# Completing a square for each off-diagonal term: one C–S π bond and two lone pairs of the anion [CH-]=S

The anion CHS⁻ (SMILES [CH-]=S). It lies in the xy plane. Bond lengths in Å: C–S 1.67. We keep 6 electrons in 4 atom-centred combinations of RHF/cc-pVDZ orbitals, and freeze the other 18. They are 1 = sp(C), 2 = pz(C), 3 = pz(S), 4 = p(S).

H = Σ h_pq E_pq + ½ Σ (pq|rs) (E_pq E_rs − δ_qr E_ps), where E_pq = a†_p↑ a_q↑ + a†_p↓ a_q↓. It is defined by these rounded integrals, in units of 10 millihartree, with h_pq = h_qp and (pq|rs) = (qp|rs) = (rs|pq). Any others are zero.
h11 = −188, h22 = −180, h33 = −178, h44 = −177, h14 = −7, h23 = −8
(11|11) = 62, (11|22) = 53, (11|33) = 25, (11|44) = 24, (22|22) = 61, (22|33) = 28, (22|44) = 26, (33|33) = 47, (33|44) = 41, (44|44) = 46
(12|12) = 7, (23|23) = 1, (34|34) = 3
(11|23) = −2, (22|14) = 1, (22|23) = −1
(12|13) = −1

Proved bounds are rounded outwards, the gaps between them come from the printed numbers, and a number after “at most” is rounded up. Means, estimates and other approximate numbers below are rounded one at a time, so a list of them can miss its exact total in the last digit, and one that shows as zero may just be small. The bounds and gains that are used to compare choices come from unrounded coefficients, so a proof with rounded ones can differ from them. Choices that are combined are tuned again together, so their gains do not simply add.

The aim is to bound the lowest energy E with three up and three down electrons from below, by using the Cauchy–Schwarz inequality to trade every term that moves electrons for terms that only count them.

## A trial state

H is small enough to diagonalize numerically, so we use the ground state and its energy to choose a short trial state, allowing up to nine configurations and 30 determinants in all. For an upper bound, mix these configurations, where |2↑↓2⟩ means a†_1↑ a†_1↓ a†_2↑ a†_3↓ a†_4↑ a†_4↓ acting on the vacuum, and so on:
φ1 = |2↑↓2⟩ − |2↓↑2⟩
φ2 = |2022⟩
φ3 = |2202⟩
φ4 = |0222⟩
The determinant |2↑↓2⟩ has the energy −2·188 − 180 − 178 − 2·177 + 62 + 46 + 2·53 + 2·25 + 4·24 + 28 + 2·26 + 2·41 − 7 − 3 = −576. By the Slater–Condon rules, the lower triangle of ⟨φi|H + 576|φj⟩ is
φ1: 2
φ2: −22, −1
φ3: −24, 1, 53
φ4: 2, 7, 0, 32
Take ψ = 37 φ1 + 50 φ2 + 12 φ3 − 8 φ4. Then ⟨ψ|H + 576|ψ⟩ = −98378 and ⟨ψ|ψ⟩ = 5446, so E ≤ −576 − 98378/5446 ≤ −594.06.

## The terms to pay for

Write a1 = a_1↑ and b1 = a_1↓, x1 = a1†a1 and y1 = b1†b1 for their occupations, x1′ = 1 − x1, and so on. Let D be the part of H that is diagonal in these occupations. The ground state can be taken even or odd under reversing all spins. Then a term and its mirror image have the same mean, so we add their coefficients, and we average over each determinant and its mirror image. Measured from −576, D has the values
|2022⟩ −1, |2↑↓2⟩ 0, |2↑2↓⟩ 3, |↑↓22⟩ 7, |↑2↓2⟩ 13, |↑22↓⟩ 17, |0222⟩ 32, |22↑↓⟩ 52, |2202⟩ 53, |2220⟩ 62

The amplitude of a single hop can depend on the other occupations. Wherever the hop can act, we can rewrite it by using x + x′ = 1 and the fixed numbers of electrons: the x′ add up to 1 and the y′ add up to 1. We choose the form whose pieces will be cheapest, which usually means factors that are rarely 1 in ψ:
a3†a2: −16 − 2 x1 − 4 y1 − 2 y2 becomes −20 y1′ − 22 y2′ − 24 y3′ − 24 y4′
a4†a1: −14 + 2 x2 + 2 y2 becomes −10 y1′ − 10 y1 − 2 y2′

The rest of H is then Σ t (X + X†), with these terms.

| term | X | t | 2t ⟨X⟩ in ψ |
| --- | --- | --- | --- |
| 1 | a1†b2†b1a2 | 7 | 0.00 |
| 2 | a1†b3†b1a2 | −2 | 0.00 |
| 3 | a2†b2†b1a1 | 7 | −1.03 |
| 4 | a2†b3†b1a1 | −2 | −0.22 |
| 5 | a2†b3†b2a3 | 1 | 0.50 |
| 6 | a3†b3†b2a2 | 1 | 0.22 |
| 7 | a3†b4†b3a4 | 3 | 0.00 |
| 8 | a4†b4†b3a3 | 3 | 0.00 |
| 9 | y1′a3†a2 | −20 | 0.00 |
| 10 | y2′a3†a2 | −22 | −14.95 |
| 11 | y3′a3†a2 | −24 | −3.91 |
| 12 | y4′a3†a2 | −24 | 0.00 |
| 13 | y1a4†a1 | −10 | 0.00 |
| 14 | y1′a4†a1 | −10 | 0.00 |
| 15 | y2′a4†a1 | −2 | 0.00 |

## Choosing how to factor each term

If X = ±A†B, and α and β are positive with αβ ≥ t², then
α A†A + β B†B + t (X + X†) = (αA ± tB)†(αA ± tB)/α + (β − t²/α) B†B ≥ 0.
So the term can be traded for −α A†A − β B†B, which is diagonal. In a state where these two have the means p and q, the best ratio is α/β = q/p, and the trade costs 2|t| √(pq). We want the factoring with the smallest pq, among those with at most two fermion operators in each factor. To estimate p and q, use ψ, adding 0.001 to the probability of every determinant, without normalizing again, so that none is free.

Term 4, a2†b3†b1a1:
(b3a2)†(b1a1): ⟨x2y3⟩ ≈ 0.272 and ⟨x1y1⟩ ≈ 0.997, which costs about 2.08
−(b1†a2)†(b3†a1): ⟨x2y1′⟩ ≈ 0.015 and ⟨x1y3′⟩ ≈ 0.281, which costs about 0.26
(a1†a2)†(b3†b1): ⟨x1′x2⟩ ≈ 0.016 and ⟨y1y3′⟩ ≈ 0.282, which costs about 0.27
(b1†b3)†(a2†a1): ⟨y1′y3⟩ ≈ 0.0158 and ⟨x1x2′⟩ ≈ 0.7144, which costs about 0.42
−(a1†b3)†(a2†b1): ⟨x1′y3⟩ ≈ 0.015 and ⟨x2′y1⟩ ≈ 0.713, which costs about 0.41
(a1†b1†)†(a2†b3†): ⟨x1′y1′⟩ ≈ 0.013 and ⟨x2′y3′⟩ ≈ 0.252, which costs about 0.23
Take (a1†b1†)†(a2†b3†).

Term 10, y2′a3†a2:
(b2†a3)†(b2†a2): ⟨x3y2′⟩ ≈ 0.46205 and ⟨x2y2′⟩ ≈ 0.25438, which costs about 15.08
−(a2†b2†)†(a3†b2†): ⟨x2′y2′⟩ ≈ 0.4601 and ⟨x3′y2′⟩ ≈ 0.2524, which costs about 14.99
(y2′)†(a3†a2): ⟨y2′⟩ ≈ 0.714 and ⟨x2x3′⟩ ≈ 0.282, which costs about 19.74
(a2†a3)†(y2′): ⟨x2′x3⟩ ≈ 0.7144 and ⟨y2′⟩ ≈ 0.7144, which costs about 31.43
Take −(a2†b2†)†(a3†b2†).

Term 11, y3′a3†a2:
(b3†a3)†(b3†a2): ⟨x3y3′⟩ ≈ 0.2544 and ⟨x2y3′⟩ ≈ 0.0294, which costs about 4.15
−(a2†b3†)†(a3†b3†): ⟨x2′y3′⟩ ≈ 0.2524 and ⟨x3′y3′⟩ ≈ 0.0274, which costs about 3.99
(y3′)†(a3†a2): ⟨y3′⟩ ≈ 0.2818 and ⟨x2x3′⟩ ≈ 0.2818, which costs about 13.53
(a2†a3)†(y3′): ⟨x2′x3⟩ ≈ 0.714 and ⟨y3′⟩ ≈ 0.282, which costs about 21.54
Take −(a2†b3†)†(a3†b3†).

Term 12, y4′a3†a2:
(b4†a3)†(b4†a2): ⟨x3y4′⟩ ≈ 0.003 and ⟨x2y4′⟩ ≈ 0.003, which costs about 0.14
−(a2†b4†)†(a3†b4†): ⟨x2′y4′⟩ ≈ 0.001 and ⟨x3′y4′⟩ ≈ 0.001, which costs about 0.05
(y4′)†(a3†a2): ⟨y4′⟩ ≈ 0.004 and ⟨x2x3′⟩ ≈ 0.282, which costs about 1.61
(a2†a3)†(y4′): ⟨x2′x3⟩ ≈ 0.714 and ⟨y4′⟩ ≈ 0.004, which costs about 2.57
Take −(a2†b4†)†(a3†b4†).

Term 14, y1′a4†a1:
(b1†a4)†(b1†a1): ⟨x4y1′⟩ ≈ 0.015 and ⟨x1y1′⟩ ≈ 0.003, which costs about 0.13
−(a1†b1†)†(a4†b1†): ⟨x1′y1′⟩ ≈ 0.013 and ⟨x4′y1′⟩ ≈ 0.001, which costs about 0.07
(y1′)†(a4†a1): ⟨y1′⟩ ≈ 0.016 and ⟨x1x4′⟩ ≈ 0.004, which costs about 0.16
(a1†a4)†(y1′): ⟨x1′x4⟩ ≈ 0.016 and ⟨y1′⟩ ≈ 0.016, which costs about 0.32
Take −(a1†b1†)†(a4†b1†).

## Balancing the squares

Factor the other terms by the same rule. The bound will be the lowest value of what is left of D, so no determinant may be lowered too far. Each proof is tuned with a small margin for rounding and a slight preference for small α and β, which can lower its bound a little. With the ratios that suit ψ, |2202⟩ would be left at about −24.5. Shifting the ratios numerically, to make the lowest value as high as possible, gives these.

| term | t | X | α A†A | β B†B | slack in ψ |
| --- | --- | --- | --- | --- | --- |
| 1 | 7 | (a2†b1†)†(a1†b2†) | 7 x2′y1′ | 7 x1′y2′ | 0.00 |
| 2 | −2 | (a2†b1†)†(a1†b3†) | 2 x2′y1′ | 2 x1′y3′ | 0.00 |
| 3 | 7 | (a1†b1†)†(a2†b2†) | 40.8 x1′y1′ | 1.21 x2′y2′ | 0.01 |
| 4 | −2 | (a1†b1†)†(a2†b3†) | 9 x1′y1′ | 0.45 x2′y3′ | 0.00 |
| 5 | 1 | (a3†b2†)†(a2†b3†) | x3′y2′ | x2′y3′ | 1.01 |
| 6 | 1 | (a2†b2†)†(a3†b3†) | 0.28 x2′y2′ | 3.6 x3′y3′ | 0.44 |
| 7 | 3 | (a4†b3†)†(a3†b4†) | 3 x4′y3′ | 3 x3′y4′ | 0.00 |
| 8 | 3 | (a3†b3†)†(a4†b4†) | 0.17 x3′y3′ | 53 x4′y4′ | 0.00 |
| 9 | −20 | −(a2†b1†)†(a3†b1†) | 20 x2′y1′ | 20 x3′y1′ | 0.00 |
| 10 | −22 | −(a2†b2†)†(a3†b2†) | 17.17 x2′y2′ | 28.2 x3′y2′ | 0.02 |
| 11 | −24 | −(a2†b3†)†(a3†b3†) | 8.41 x2′y3′ | 68.5 x3′y3′ | 0.01 |
| 12 | −24 | −(a2†b4†)†(a3†b4†) | 24 x2′y4′ | 24 x3′y4′ | 0.00 |
| 13 | −10 | −(a1†b1)†(a4†b1) | 5.99 x1′y1 | 16.7 x4′y1 | 0.00 |
| 14 | −10 | −(a1†b1†)†(a4†b1†) | 1.5 x1′y1′ | 67 x4′y1′ | 0.02 |
| 15 | −2 | −(a1†b2†)†(a4†b2†) | 2 x1′y2′ | 2 x4′y2′ | 0.00 |

What is left of D is
|2022⟩ −19.66, |2↑↓2⟩ −19.53, |2↑2↓⟩ −18.35, |↑↓22⟩ −14.995, |↑2↓2⟩ −0.995, |↑22↓⟩ −19.495, |0222⟩ −19.3, |22↑↓⟩ 28.65, |2202⟩ −19.27, |2220⟩ −7.7
Its lowest value gives E ≥ −576 − 19.66 = −595.66. That is at most 1.60 below the upper bound. The slacks in the table account for 1.51, and determinants that are left above the lowest for 0.08. Rounding accounts for the remaining 0.01.

## Looking for better squares

No ratios can do much better with these squares, because they can't rule out a mixture of determinants with about these probabilities, each including its mirror image, in which the terms lower the energy by as much as the squares allow:
|2022⟩ 0.432, |2↑↓2⟩ 0.522, |↑22↓⟩ 0.00055, |0222⟩ 0.013, |2202⟩ 0.032, |2220⟩ 0.000074
These are rounded, and any under 0.000001 are left out, so they may not add up to exactly 1.

A new square can help only if it rules that mixture out.
- Another factoring can help only if its pq is smaller for the mixture.
- Putting 1 = a†a + aa† between A† and B, for any spin orbital, gives factors with one more fermion operator, which lower fewer determinants.
- A square of two products lets its term lower the energy, whatever its sign in ψ. If the term doesn't really lower the energy, add a third product that cancels the other two on ψ. Its cross terms change other terms' coefficients.

For each term, we scan all the other factorings, and all the ways to insert 1 just once in its present factoring, to find which cost least for the mixture. We also scan the terms' factors for a third product that cancels well. The candidates are the most promising few of each kind, judged by their costs and by the terms' signs in ψ.

With the best unrounded ratios, the squares so far give about −595.56. Here are the candidates that the scan picks, with costs from the unrounded probabilities, and each with the rise from that when all the ratios are balanced again (computed, not proved).
1. Factor some of term 5 as −(b2†a2)†(b3†a3). Its cost for the mixture goes from 0.52 to 0.52. Rise: 0.00.
2. Square a3†b2† + a2†b3† + 1.5 a2†b2† for term 5. That term's full cost for the mixture is 0.52, and it contributes 0.50 in ψ. Rise: 1.01.
3. Factor some of term 6 as −(b2†a3)†(b3†a2). Its cost for the mixture goes from 0.23 to 0.23. Rise: 0.00.
4. Square a2†b2† + a3†b2† + 1.6 a1†b1† for term 10. That term's full cost for the mixture is 14.79, and it contributes −14.95 in ψ. Rise: 0.00.
5. Square a2†b3† + a3†b3† + 0.5 a2†b2† for term 11. That term's full cost for the mixture is 4.38, and it contributes −3.91 in ψ. Rise: 0.44.
6. Insert y2 + y2′ in term 13, for −(a1†b2b1)†(a4†b2b1) − (a1†b2†b1)†(a4†b2†b1). Its cost for the mixture goes from 0.00 to 0.00. Rise: 0.00.
We add them in turn, largest rise first, and keep up to four that each gain more than 0.03 plus 6% of the gap to the upper bound, both alone and on top of those already kept. If together they close less than 15% of that gap, we keep none.
Take candidates 2 and 5, for a bound of about −594.09.

We scan again, and try six candidates, but none raises the bound by as much as 0.01 (computed, not proved).

## The improved proof

With |A|² = A†A, subtract
|a3†b2† + a2†b3† + 1.5 a2†b2†|², which takes x3′y2′ + x2′y3′ + 2.25 x2′y2′ from D
24|a2†b3† + a3†b3† + 0.5 a2†b2†|², which takes 24 x2′y3′ + 24 x3′y3′ + 6 x2′y2′ from D
That leaves t = 0 for term 5, t = −11 for term 6, t = −7 for term 10 and t = 0 for term 11.

| term | t | X | α A†A | β B†B | slack in ψ |
| --- | --- | --- | --- | --- | --- |
| 1 | 7 | (a2†b1†)†(a1†b2†) | 7 x2′y1′ | 7 x1′y2′ | 0.00 |
| 2 | −2 | (a2†b1†)†(a1†b3†) | 2 x2′y1′ | 2 x1′y3′ | 0.00 |
| 3 | 7 | (a1†b1†)†(a2†b2†) | 40.1 x1′y1′ | 1.23 x2′y2′ | 0.01 |
| 4 | −2 | (a1†b1†)†(a2†b3†) | 8.2 x1′y1′ | 0.49 x2′y3′ | 0.00 |
| 6 | −11 | (a2†b2†)†(a3†b3†) | 2.6 x2′y2′ | 46.7 x3′y3′ | 0.00 |
| 7 | 3 | (a4†b3†)†(a3†b4†) | 3 x4′y3′ | 3 x3′y4′ | 0.00 |
| 8 | 3 | (a3†b3†)†(a4†b4†) | 0.19 x3′y3′ | 48 x4′y4′ | 0.01 |
| 9 | −20 | −(a2†b1†)†(a3†b1†) | 20 x2′y1′ | 20 x3′y1′ | 0.00 |
| 10 | −7 | −(a2†b2†)†(a3†b2†) | 5.05 x2′y2′ | 9.71 x3′y2′ | 0.00 |
| 12 | −24 | −(a2†b4†)†(a3†b4†) | 22.77 x2′y4′ | 25.3 x3′y4′ | 0.00 |
| 13 | −10 | −(a1†b1)†(a4†b1) | 5.72 x1′y1 | 17.5 x4′y1 | 0.00 |
| 14 | −10 | −(a1†b1†)†(a4†b1†) | 1.56 x1′y1′ | 64.4 x4′y1′ | 0.02 |
| 15 | −2 | −(a1†b2†)†(a4†b2†) | 2.11 x1′y2′ | 1.9 x4′y2′ | 0.00 |

What is left of D is
|2022⟩ −18.13, |2↑↓2⟩ −18.1, |2↑2↓⟩ −18.085, |↑↓22⟩ −14.915, |↑2↓2⟩ −0.86, |↑22↓⟩ −18.06, |0222⟩ −17.86, |22↑↓⟩ 27.6, |2202⟩ −17.89, |2220⟩ −3.5
Its lowest value gives E ≥ −576 − 18.13 = −594.13. That is at most 0.07 below the upper bound. The slacks in the table account for 0.04, the squares of three products for 0.00, and determinants that are left above the lowest for 0.02. Rounding accounts for the remaining 0.01.

## Result

So −594.13 ≤ E ≤ −594.06 is proved for this Hamiltonian. The window is 0.07 wide (about 0.70 millihartree), against the 17.06 by which the upper bound lies below the lowest determinant. Diagonalizing in floating point gives E ≈ −594.09, which isn't part of the proof.

# The same method for the π and unpaired electrons of the radical FN=[SiH] with its N–Si–H angle at 155°

The radical FHNSi (SMILES FN=[SiH]), with its N–Si–H angle set to 155°. Bond lengths in Å: N–Si 1.61. We keep 5 electrons in 4 atom-centred combinations of ROHF/6-31G orbitals of the doublet, and freeze the other 26. They are 1 = p(F), 2 = p(N), 3 = p(Si), 4 = sp(Si). Only the Coulomb integrals (pp|qq) and the larger exchange integrals (pq|pq) are kept, and the mean field of the others is included in h.

H = Σ h_pq E_pq + ½ Σ (pq|rs) (E_pq E_rs − δ_qr E_ps), where E_pq = a†_p↑ a_q↑ + a†_p↓ a_q↓. It is defined by these rounded integrals, in units of 10 millihartree, with h_pq = h_qp and (pq|rs) = (qp|rs) = (rs|pq). Any others are zero.
h11 = −228, h22 = −186, h33 = −125, h44 = −132, h12 = −8, h23 = −10
(11|11) = 92, (11|22) = 33, (11|33) = 18, (11|44) = 19, (22|22) = 72, (22|33) = 27, (22|44) = 26, (33|33) = 38, (33|44) = 34, (44|44) = 40
(34|34) = 4

The aim is to bound the lowest energy E with three up and two down electrons from below, by using the Cauchy–Schwarz inequality to trade every term that moves electrons for terms that only count them.

## A trial state

H is small enough to diagonalize numerically, so we use the ground state and its energy to choose a short trial state, allowing up to nine configurations and 30 determinants in all. For an upper bound, mix these configurations, where |2↑↓↑⟩ means a†_1↑ a†_1↓ a†_2↑ a†_3↓ a†_4↑ acting on the vacuum, and so on:
φ1 = |2↑↓↑⟩ − |2↓↑↑⟩
φ2 = |220↑⟩
φ3 = |202↑⟩
φ4 = |↑2↓↑⟩ − |↓2↑↑⟩
φ5 = |↑↓2↑⟩ − |↓↑2↑⟩
The determinant |2↑↓↑⟩ has the energy −2·228 − 186 − 125 − 132 + 92 + 2·33 + 2·18 + 2·19 + 27 + 26 + 34 = −580. By the Slater–Condon rules, the lower triangle of ⟨φi|H + 580|φj⟩ is
φ1: −4
φ2: −20, 6
φ3: −20, 0, 46
φ4: 16, 0, 0, 72
φ5: 0, 0, −16, 20, 108
Take ψ = 50 φ1 + 46 φ2 + 17 φ3 − 8 φ4 + 3 φ5. Then ⟨ψ|H + 580|ψ⟩ = −119822 and ⟨ψ|ψ⟩ = 7551, so E ≤ −580 − 119822/7551 ≤ −595.86.

## The terms to pay for

Measured from −580, D has the values
|2↓↑↑⟩ −4, |2↑↓↑⟩ 0, |2↑↑↓⟩ 0, |2↑02⟩ 0, |220↑⟩ 6, |2↑20⟩ 10, |22↑0⟩ 13, |↓2↑↑⟩ 34, |↑202⟩ 36, |↑2↓↑⟩ 38, |↑2↑↓⟩ 38, |20↑2⟩ 43, |202↑⟩ 46, |↓↑↑2⟩ 49, |↑↓↑2⟩ 49, |↑↑↓2⟩ 49, |↑220⟩ 50, |↓↑2↑⟩ 54, |↑↓2↑⟩ 54, |↑↑2↓⟩ 54, |↑022⟩ 118, |02↑2⟩ 153, |022↑⟩ 160, |0↑22⟩ 192

The amplitude of a single hop can depend on the other occupations. Wherever the hop can act, we can rewrite it by using x + x′ = 1 and the fixed numbers of electrons: the x′ add up to 1 and the y add up to 2. We choose the form whose pieces will be cheapest, which usually means factors that are rarely 1 in ψ:
a2†a1: −8 becomes −8 y4′ − 8 y4
b2†b1: −8 becomes −8 y3′ − 8 y3
a3†a2: −10 becomes −10 y3′ − 10 y3
b3†b2: −10 becomes −10 x1′ − 10 x2′ − 10 x3′ − 10 x4′

The rest of H is then Σ t (X + X†), with these terms.

| term | X | t | 2t ⟨X⟩ in ψ |
| --- | --- | --- | --- |
| 1 | a3†b4†b3a4 | 4 | 0.00 |
| 2 | a4†b4†b3a3 | 4 | 0.00 |
| 3 | y4a2†a1 | −8 | 0.00 |
| 4 | y4′a2†a1 | −8 | −0.96 |
| 5 | y3b2†b1 | −8 | −0.96 |
| 6 | y3′b2†b1 | −8 | 0.00 |
| 7 | y3a3†a2 | −10 | −2.31 |
| 8 | y3′a3†a2 | −10 | −6.09 |
| 9 | x1′b3†b2 | −10 | −0.06 |
| 10 | x2′b3†b2 | −10 | −2.25 |
| 11 | x3′b3†b2 | −10 | −6.09 |
| 12 | x4′b3†b2 | −10 | 0.00 |

## Choosing how to factor each term

Term 1, a3†b4†b3a4:
(b4a3)†(b3a4): ⟨x3y4⟩ ≈ 0.009 and ⟨x4y3⟩ ≈ 0.389, which costs about 0.47
−(b3†a3)†(b4†a4): ⟨x3y3′⟩ ≈ 0.3486 and ⟨x4y4′⟩ ≈ 1.0090, which costs about 4.74
(a4†a3)†(b4†b3): ⟨x3x4′⟩ ≈ 0.006 and ⟨y3y4′⟩ ≈ 0.388, which costs about 0.39
(b3†b4)†(a3†a4): ⟨y3′y4⟩ ≈ 0.008 and ⟨x3′x4⟩ ≈ 0.626, which costs about 0.57
−(a4†b4)†(a3†b3): ⟨x4′y4⟩ ≈ 0.003 and ⟨x3′y3⟩ ≈ 0.343, which costs about 0.26
(a4†b3†)†(a3†b4†): ⟨x4′y3′⟩ ≈ 0.003 and ⟨x3′y4′⟩ ≈ 0.623, which costs about 0.35
Take −(a4†b4)†(a3†b3).

Term 5, y3b2†b1:
(b3b2)†(b3b1): ⟨y2y3⟩ ≈ 0.01367 and ⟨y1y3⟩ ≈ 0.37455, which costs about 1.14
−(b1†b3)†(b2†b3): ⟨y1′y3⟩ ≈ 0.0177 and ⟨y2′y3⟩ ≈ 0.3785, which costs about 1.31
(y3)†(b2†b1): ⟨y3⟩ ≈ 0.392 and ⟨y1y2′⟩ ≈ 0.379, which costs about 6.17
(b1†b2)†(y3): ⟨y1′y2⟩ ≈ 0.0177 and ⟨y3⟩ ≈ 0.3922, which costs about 1.33
Take (b3b2)†(b3b1).

Term 8, y3′a3†a2:
(b3†a3)†(b3†a2): ⟨x3y3′⟩ ≈ 0.3486 and ⟨x2y3′⟩ ≈ 0.2977, which costs about 6.44
−(a2†b3†)†(a3†b3†): ⟨x2′y3′⟩ ≈ 0.334 and ⟨x3′y3′⟩ ≈ 0.283, which costs about 6.15
(y3′)†(a3†a2): ⟨y3′⟩ ≈ 0.632 and ⟨x2x3′⟩ ≈ 0.626, which costs about 12.58
(a2†a3)†(y3′): ⟨x2′x3⟩ ≈ 0.3765 and ⟨y3′⟩ ≈ 0.6318, which costs about 9.75
Take −(a2†b3†)†(a3†b3†).

Term 9, x1′b3†b2:
(a1†b3)†(a1†b2): ⟨x1′y3⟩ ≈ 0.0042 and ⟨x1′y2⟩ ≈ 0.0115, which costs about 0.14
−(a1†b2†)†(a1†b3†): ⟨x1′y2′⟩ ≈ 0.0042 and ⟨x1′y3′⟩ ≈ 0.0115, which costs about 0.14
(x1′)†(b3†b2): ⟨x1′⟩ ≈ 0.01567 and ⟨y2y3′⟩ ≈ 0.62779, which costs about 1.98
(b2†b3)†(x1′): ⟨y2′y3⟩ ≈ 0.3785 and ⟨x1′⟩ ≈ 0.0157, which costs about 1.54
Take (a1†b3)†(a1†b2).

Term 11, x3′b3†b2:
(a3†b3)†(a3†b2): ⟨x3′y3⟩ ≈ 0.3426 and ⟨x3′y2⟩ ≈ 0.2917, which costs about 6.32
−(a3†b2†)†(a3†b3†): ⟨x3′y2′⟩ ≈ 0.334 and ⟨x3′y3′⟩ ≈ 0.283, which costs about 6.15
(x3′)†(b3†b2): ⟨x3′⟩ ≈ 0.626 and ⟨y2y3′⟩ ≈ 0.628, which costs about 12.54
(b2†b3)†(x3′): ⟨y2′y3⟩ ≈ 0.3785 and ⟨x3′⟩ ≈ 0.6258, which costs about 9.73
Take −(a3†b2†)†(a3†b3†).

## Balancing the squares

Factor the other terms by the same rule. With the ratios that suit ψ, |2↑↑↓⟩ would be left at about −50.7. Shifting the ratios numerically, to make the lowest value as high as possible, gives these.

| term | t | X | α A†A | β B†B | slack in ψ |
| --- | --- | --- | --- | --- | --- |
| 1 | 4 | −(a4†b4)†(a3†b3) | 1.57 x4′y4 | 10.2 x3′y3 | 3.46 |
| 2 | 4 | −(a3†b4)†(a4†b3) | 0.58 x3′y4 | 28 x4′y3 | 0.00 |
| 3 | −8 | −(a1†b4)†(a2†b4) | 74.4 x1′y4 | 0.87 x2′y4 | 0.00 |
| 4 | −8 | −(a1†b4†)†(a2†b4†) | 56.3 x1′y4′ | 1.14 x2′y4′ | 0.01 |
| 5 | −8 | (b3b2)†(b3b1) | 26.3 y2y3 | 2.44 y1y3 | 0.20 |
| 6 | −8 | −(b1†b3†)†(b2†b3†) | 47.3 y1′y3′ | 1.36 y2′y3′ | 0.00 |
| 7 | −10 | −(a2†b3)†(a3†b3) | 23.5 x2′y3 | 4.26 x3′y3 | 0.06 |
| 8 | −10 | −(a2†b3†)†(a3†b3†) | 19.6 x2′y3′ | 5.11 x3′y3′ | 1.83 |
| 9 | −10 | (a1†b3)†(a1†b2) | 22 x1′y3 | 4.55 x1′y2 | 0.00 |
| 10 | −10 | −(a2†b2†)†(a2†b3†) | 45.7 x2′y2′ | 2.19 x2′y3′ | 0.22 |
| 11 | −10 | −(a3†b2†)†(a3†b3†) | 10.1 x3′y2′ | 9.91 x3′y3′ | 0.03 |
| 12 | −10 | (a4†b3)†(a4†b2) | 6.29 x4′y3 | 15.9 x4′y2 | 0.00 |

What is left of D is
|2↓↑↑⟩ −26.93, |2↑↓↑⟩ −27, |2↑↑↓⟩ −2.93, |2↑02⟩ −27.06, |220↑⟩ −9.02, |2↑20⟩ −26.73, |22↑0⟩ −2.9, |↓2↑↑⟩ −26.85, |↑202⟩ −26.9, |↑2↓↑⟩ −2.76, |↑2↑↓⟩ −26.77, |20↑2⟩ −26.72, |202↑⟩ −26.78, |↓↑↑2⟩ −26.76, |↑↓↑2⟩ −20.96, |↑↑↓2⟩ 23.86, |↑220⟩ −26.49, |↓↑2↑⟩ −26.74, |↑↓2↑⟩ 3.06, |↑↑2↓⟩ 18.14, |↑022⟩ 47.93, |02↑2⟩ 26.75, |022↑⟩ 50.85, |0↑22⟩ 95.6
Its lowest value gives E ≥ −580 − 27.06 = −607.06. That is at most 11.20 below the upper bound. The slacks in the table account for 5.81, and determinants that are left above the lowest for 5.37. Rounding accounts for the remaining 0.02.

## Looking for better squares

No ratios can do much better with these squares, because they can't rule out a mixture of determinants with about these probabilities, in which the terms lower the energy by as much as the squares allow:
|2↓↑↑⟩ 0.191, |2↑↓↑⟩ 0.00071, |2↑02⟩ 0.758, |2↑20⟩ 0.014, |↓2↑↑⟩ 0.0032, |↑202⟩ 0.017, |↑2↑↓⟩ 0.0046, |20↑2⟩ 0.0094, |202↑⟩ 0.00013, |↓↑↑2⟩ 0.00011, |↑220⟩ 0.0014, |↓↑2↑⟩ 0.00065
These are rounded, and any under 0.000001 are left out, so they may not add up to exactly 1.

With the best unrounded ratios, the squares so far give about −607.00. Here are the candidates that the scan picks, with costs from the unrounded probabilities, and each with the rise from that when all the ratios are balanced again (computed, not proved).
1. Insert y4 + y4′ in term 8, for −(a2†b3†b4)†(a3†b3†b4) − (a2†b3†b4†)†(a3†b3†b4†). Its cost for the mixture goes from 7.88 to 1.70. Rise: 1.74.
2. Factor some of term 10 as (a2†b3)†(a2†b2). Its cost for the mixture goes from 0.87 to 0.10. Rise: 0.09.
3. Insert y3 + y3′ in term 10, for (a2†b2†b3)†(y3′a2†). Its cost for the mixture goes from 0.87 to 0.10. Rise: 0.09.
4. Factor some of term 11 as (a3†b3)†(a3†b2). Its cost for the mixture goes from 15.34 to 0.07. Rise: 10.39.
5. Insert y3 + y3′ in term 11, for (a3†b2†b3)†(y3′a3†). Its cost for the mixture goes from 15.34 to 0.47. Rise: 7.51.
Take candidate 4, for a bound of about −596.61.

What can't be ruled out now is a mixture of determinants with about these probabilities, in which the terms lower the energy by as much as the squares allow:
|2↓↑↑⟩ 0.393, |2↑↓↑⟩ 0.255, |2↑↑↓⟩ 0.021, |2↑02⟩ 0.019, |220↑⟩ 0.237, |2↑20⟩ 0.00091, |↓2↑↑⟩ 0.011, |↑202⟩ 0.0024, |↑2↓↑⟩ 0.019, |↑2↑↓⟩ 0.00062, |202↑⟩ 0.038, |↑220⟩ 0.00052, |↓↑2↑⟩ 0.0022
These are rounded, and any under 0.000001 are left out, so they may not add up to exactly 1.

With the best unrounded ratios, the squares so far give about −596.61. Here are the candidates that the scan picks, with costs from the unrounded probabilities, and each with the rise from that when all the ratios are balanced again (computed, not proved).
1. Factor some of term 5 as −(b1†b3)†(b2†b3). Its cost for the mixture goes from 1.23 to 1.23. Rise: 0.00.
2. Insert x2 + x2′ in term 5, for (b3b2a2)†(b3b1a2) + (a2†b3b2)†(a2†b3b1). Its cost for the mixture goes from 1.23 to 1.15. Rise: 0.02.
3. Insert y4 + y4′ in term 8, for −(a2†b3†b4)†(a3†b3†b4) − (a2†b3†b4†)†(a3†b3†b4†). Its cost for the mixture goes from 6.38 to 6.11. Rise: 0.12.
4. Factor some of term 9 as −(a1†b2†)†(a1†b3†). Its cost for the mixture goes from 0.10 to 0.10. Rise: 0.00.
5. Insert y2 + y2′ in term 11, for (y2′a3†)†(a3†b3†b2). Its cost for the mixture goes from 5.33 to 5.13. Rise: 0.02.
Take candidate 3, for a bound of about −596.49.

We allow only two rounds, so we stop here.

## The improved proof

| term | t | X | α A†A | β B†B | slack in ψ |
| --- | --- | --- | --- | --- | --- |
| 1 | 4 | −(a4†b4)†(a3†b3) | 14.5 x4′y4 | 1.11 x3′y3 | 0.38 |
| 2 | 4 | −(a3†b4)†(a4†b3) | 1.92 x3′y4 | 8.36 x4′y3 | 0.00 |
| 3 | −8 | −(a1†b4)†(a2†b4) | 47.9 x1′y4 | 1.34 x2′y4 | 0.00 |
| 4 | −8 | −(a1†b4†)†(a2†b4†) | 45.9 x1′y4′ | 1.4 x2′y4′ | 0.01 |
| 5 | −8 | (b3b2)†(b3b1) | 37.4 y2y3 | 1.72 y1y3 | 0.04 |
| 6 | −8 | −(b1†b3†)†(b2†b3†) | 32 y1′y3′ | 2 y2′y3′ | 0.00 |
| 7 | −10 | −(a2†b3)†(a3†b3) | 27.2 x2′y3 | 3.68 x3′y3 | 0.01 |
| 8 | −10 | −(a2†b3†b4)†(a3†b3†b4) | 20.8 x2′y3′y4 | 4.81 x3′y3′y4 | 0.00 |
| 8 | −10 | −(a2†b3†b4†)†(a3†b3†b4†) | 8.07 x2′y3′y4′ | 12.4 x3′y3′y4′ | 0.05 |
| 9 | −10 | (a1†b3)†(a1†b2) | 22.6 x1′y3 | 4.43 x1′y2 | 0.00 |
| 10 | −10 | −(a2†b2†)†(a2†b3†) | 32 x2′y2′ | 3.13 x2′y3′ | 0.01 |
| 11 | −3.9 | −(a3†b2†)†(a3†b3†) | 3.9 x3′y2′ | 3.9 x3′y3′ | 0.01 |
| 11 | −6.1 | (a3†b3)†(a3†b2) | 6.1 x3′y3 | 6.1 x3′y2 | 0.12 |
| 12 | −10 | (a4†b3)†(a4†b2) | 12.7 x4′y3 | 7.88 x4′y2 | 0.00 |

What is left of D is
|2↓↑↑⟩ −16.6, |2↑↓↑⟩ −16.51, |2↑↑↓⟩ −16.5, |2↑02⟩ −16.53, |220↑⟩ −16.4, |2↑20⟩ −12.78, |22↑0⟩ 5.12, |↓2↑↑⟩ −16.33, |↑202⟩ −12.73, |↑2↓↑⟩ −16.39, |↑2↑↓⟩ −16.38, |20↑2⟩ −16.27, |202↑⟩ −16.32, |↓↑↑2⟩ −0.9, |↑↓↑2⟩ −8.27, |↑↑↓2⟩ 32.29, |↑220⟩ −16.34, |↓↑2↑⟩ −16.22, |↑↓2↑⟩ −12, |↑↑2↓⟩ 18.44, |↑022⟩ 57.46, |02↑2⟩ 68.67, |022↑⟩ 49.67, |0↑22⟩ 121.5
Its lowest value gives E ≥ −580 − 16.6 = −596.6. That is at most 0.74 below the upper bound. The slacks in the table account for 0.63, and determinants that are left above the lowest for 0.11.

## Result

So −596.60 ≤ E ≤ −595.86 is proved for this Hamiltonian. The window is 0.74 wide (about 7.4 millihartree), against the 11.86 by which the upper bound lies below the lowest determinant. Diagonalizing in floating point gives E ≈ −596.36, which isn't part of the proof.